Smearing bounds for an electron gas

Point charges Z fill space on a rigid background of charge density −3/(4πr_s³), with Coulomb forces, in Hartree units. We bound the ground-state energy per particle, ε, at r_s = 0.4, 8, 50 and 80.

Species | Fixed share | Z | Principal masses | Statistics
A | 1 | 1 | 1, 1, 5 | Fermi, six flavours

Bounds are rounded outwards (lower ones down, upper ones up). Gaps come from the printed numbers.

Following Lieb and Narnhofer, smear each charge over a radius R, with a share Q(y) of it within yR. By Newton's theorem that lowers the repulsion, and with the self-energies Z²α/R added the electrostatic energy is positive. Here α = (1 + ∫₀¹Q²/y² dy)/2. The background costs ZβR²/(2r_s³) more, with β = ∫₀¹y² dQ. The best R = r_s∛(Zα/β) bounds the potential energy by −cZ^(5/3)/r_s, where c = (3/2)∛(α²β).

(a) The density ∝ (1 − y²)² has Q = (35/8)y³ − (21/4)y⁵ + (15/8)y⁷, so Q²/y² = (1225/64)y⁴ − (735/16)y⁶ + (1407/32)y⁸ − (315/16)y¹⁰ + (225/64)y¹². Then 2α = 1 + 245/64 − 105/16 + 469/96 − 315/176 + 225/832 = 700/429, and β = 21/8 − 15/4 + 35/24 = 1/3. So ∛(α/β) = 1.348 and c ≤ 0.9081.

(b) The density ∝ (1 + 4y)(1 − y)²/y has Q = (30/13)y² + (40/13)y³ − (105/13)y⁴ + (48/13)y⁵, so Q²/y² = (900/169)y² + (2400/169)y³ − (4700/169)y⁴ − (5520/169)y⁵ + (14865/169)y⁶ − (10080/169)y⁷ + (2304/169)y⁸. Then 2α = 1 + 300/169 + 600/169 − 940/169 − 920/169 + 14865/1183 − 1260/169 + 256/169 = 2300/1183, and β = 15/13 + 24/13 − 70/13 + 240/91 = 23/91. So ∛(α/β) = 1.567 and c ≤ 0.9307.

(c) The density ∝ (1 + 2y)(1 − y⁵)/y has Q = (42/65)y² + (56/65)y³ − (12/65)y⁷ − (21/65)y⁸, so Q²/y² = (1764/4225)y² + (4704/4225)y³ + (3136/4225)y⁴ − (1008/4225)y⁷ − (3108/4225)y⁸ − (2352/4225)y⁹ + (144/4225)y¹² + (504/4225)y¹³ + (441/4225)y¹⁴. Then 2α = 1 + 588/4225 + 1176/4225 + 3136/21125 − 126/4225 − 1036/12675 − 1176/21125 + 144/54925 + 36/4225 + 147/21125 = 1167298/823875, and β = 21/65 + 168/325 − 28/195 − 84/325 = 427/975. So ∛(α/β) = 1.174 and c ≤ 0.9053.

The uniform ball has α = β = 3/5 and c = 9/10, the best of these. Ideal Fermi seas, with the masses' geometric mean, bound the kinetic energy by 0.31065/r_s². From above, fermions take the best of a Fermi sea, a polarized one and a polarized determinant of Gaussians on a bcc lattice.

r_s | 0.4 | 8 | 50 | 80
ε ≥, (a) | −0.329 | −0.1087 | −0.01804 | −0.01131
ε ≥, (b) | −0.386 | −0.1115 | −0.01849 | −0.01159
ε ≥, (c) | −0.322 | −0.1084 | −0.01799 | −0.01127
ε ≥, uniform balls | −0.309 | −0.1077 | −0.01788 | −0.01121
ε ≤ | 1.190 (sea) | −0.0556 (crystal) | −0.01428 (crystal) | −0.00939 (crystal)
best gap/(0.9/r_s) | 67% | 46% | 20% | 16%